The Ising ferromagnet in a field on a three-dimensional net with coordination 4, 5 and 6, from its Lee–Yang zeros

The infinite net has sites A, B, C and D in each cell (r₁,r₂,r₃). The bonds are A–C, A–C(0,0,−1), A–D, A–D(0,0,−1), B–B(1,0,0), B–C(0,−1,0), B–D, B–D(0,0,−1), C–C(1,0,0), D–D(1,0,0) and their translates, where a bare letter means cell 0. Relative to all spins up, each bond of unlike spins has weight u = e^(−2βJ) = 3/4, and each down spin z = e^(−2βh) = 2/3. Bound p = lim (ln Z)/N per site.

Bounds are rounded outwards (lower ones down, upper ones up), and the table's gaps come from the printed numbers.

By Lee and Yang all zeros lie at z = e^(iθ), so p is the mean of g(x) = ½ ln(1/9 + (2/3)x) over x = 2 − 2cos θ in [0, 4], and g's derivatives alternate in sign. The cluster expansion p = Σ bₖzᵏ gives cₖ = ⟨cos kθ⟩ = −k bₖ, and then ⟨x⟩ = 2 − 2c₁, ⟨x²⟩ = 6 − 8c₁ + 2c₂, and so on.

A cell has one site of coordination 4, two sites of coordination 5 and one site of coordination 6, ten bonds, no triangles and five four-rings. Expanding the density of down spins on Weitz's tree of self-avoiding walks gives, per cell of four sites:
4b₁ = u⁴ + 2u⁵ + u⁶, so c₁ ≈ −0.2422
4b₂ = 2u⁷ + (9/2)u⁸ − 5u¹⁰ − 2u¹¹ − (3/2)u¹², so c₂ ≈ −0.1520
4b₃ = u⁹ + 8u¹⁰ + 10u¹¹ − (23/3)u¹² − 26u¹³ − 15u¹⁴ + (26/3)u¹⁵ + 12u¹⁶ + 7u¹⁷ + (10/3)u¹⁸, so c₃ ≈ −0.09572
4b₄ = u¹¹ + 10u¹² + 29u¹³ + 20u¹⁴ − 68u¹⁵ − (547/4)u¹⁶ − 30u¹⁷ + 125u¹⁸ + 125u¹⁹ + (85/2)u²⁰ − 31u²¹ − 53u²² − 26u²³ − (35/4)u²⁴, so c₄ ≈ −0.05569
4b₅ = 16u¹⁴ + 60u¹⁵ + 95u¹⁶ − 34u¹⁷ − 445u¹⁸ − 604u¹⁹ + (761/5)u²⁰ + 1111u²¹ + 929u²² − 178u²³ − 835u²⁴ − (3358/5)u²⁵ − 177u²⁶ + 218u²⁷ + 240u²⁸ + 99u²⁹ + (126/5)u³⁰, so c₅ ≈ −0.02287
4b₆ = 17u¹⁶ + 126u¹⁷ + (621/2)u¹⁸ + 172u¹⁹ − 843u²⁰ − (7456/3)u²¹ − 2172u²² + 3000u²³ + (16641/2)u²⁴ + 4620u²⁵ − 5530u²⁶ − 10076u²⁷ − (10269/2)u²⁸ + 2688u²⁹ + (17944/3)u³⁰ + 3702u³¹ + 214u³² − (4094/3)u³³ − (2175/2)u³⁴ − 382u³⁵ − 77u³⁶, so c₆ ≈ −0.002336
The next cₖ are about 0.0126, 0.0210, 0.0243.

For k = 0, 1, …, the moments mₖ = ⟨xᵏ⟩ begin 1, 20353/8192, then about 7.63406, 25.6354, 90.0422, 324.821. The means of (4 − x)xᵏ begin 12415/8192, then about 2.30392, 4.90089, 12.4993, 35.3481. These means, and the rules and series below, use the unrounded cₖ.

A Gauss, Radau or Lobatto rule replaces the spectrum by a few weighted nodes with the same moments up to order K, fixing none, one or both ends of x's range as nodes. The others are the roots of a polynomial that is orthogonal under the weight which vanishes at those ends. The rule integrates a Hermite interpolant of g, whose remainder has one sign, so rules with a node at 0 give lower bounds and the others upper bounds.
K = 1: Lobatto gives 0.3789 g(0) + 0.6211 g(4) ≈ −0.416 + 0.317, so p ≥ −0.099.
   Gauss gives g(2.484), so p ≤ 0.285.
K = 2: Radau gives 0.19142 g(0) + 0.808577 g(3.07268) ≈ −0.21030 + 0.31126, so p ≥ 0.100.
   Radau gives 0.6111 g(1.520) + 0.3889 g(4) ≈ 0.036 + 0.199, so p ≤ 0.235.
K = 3: Lobatto gives 0.1081 g(0) + 0.5783 g(2.127) + 0.3136 g(4) ≈ −0.119 + 0.123 + 0.160, so p ≥ 0.164.
   Gauss, from the roots of x² − 4.563x + 3.703, gives 0.4173 g(1.056) + 0.5827 g(3.507) ≈ −0.0427 + 0.2610, so p ≤ 0.219.
K = 4: Radau, from the roots of x² − 5.175x + 5.583, gives 0.06444 g(0) + 0.4376 g(1.533) + 0.4980 g(3.642) ≈ −0.071 + 0.027 + 0.232, so p ≥ 0.188.
   Radau, from the roots of x² − 3.6104x + 2.2548, gives 0.30445 g(0.8032) + 0.45458 g(2.807) + 0.24097 g(4) ≈ −0.066 + 0.156 + 0.123, so p ≤ 0.213.

Gaps are relative to the last row's midpoint, p ≈ 0.208.
K | p ≥ | p ≤ | gap/p
5 | 0.198 | 0.210 | 5.8%
6 | 0.2035 | 0.2087 | 2.5%
7 | 0.2057 | 0.2083 | 1.3%
8 | 0.2067 | 0.2080 | 0.63%
9 | 0.20727 | 0.20788 | 0.29%
These rules and 9 exact moments took 8 s. Up to K = 1 the lower rules don't beat the trivial p ≥ 0. The cluster expansion begins with about 0.1615 + 0.03377 + 0.009454 + 0.002750 ≈ 0.2075. Over a range of z, K = 8 gives:
z | p ≥ | p ≤
1/10 | 0.025018 | 0.025019
1/4 | 0.065868 | 0.065869
1/2 | 0.14499 | 0.14513
2/3 | 0.2067 | 0.2080
3/4 | 0.2400 | 0.2430
9/10 | 0.300 | 0.312

The magnetization is M = ⟨(5/9)/(1/9 + (2/3)x)⟩. That function's derivatives have the opposite signs, so the K = 9 rules swap sides and give 0.4610 ≤ M ≤ 0.4708. Using only |cₖ| ≤ 1 beyond order 9 would leave a gap of 0.0090 in p, 15 times the one in the row K = 9.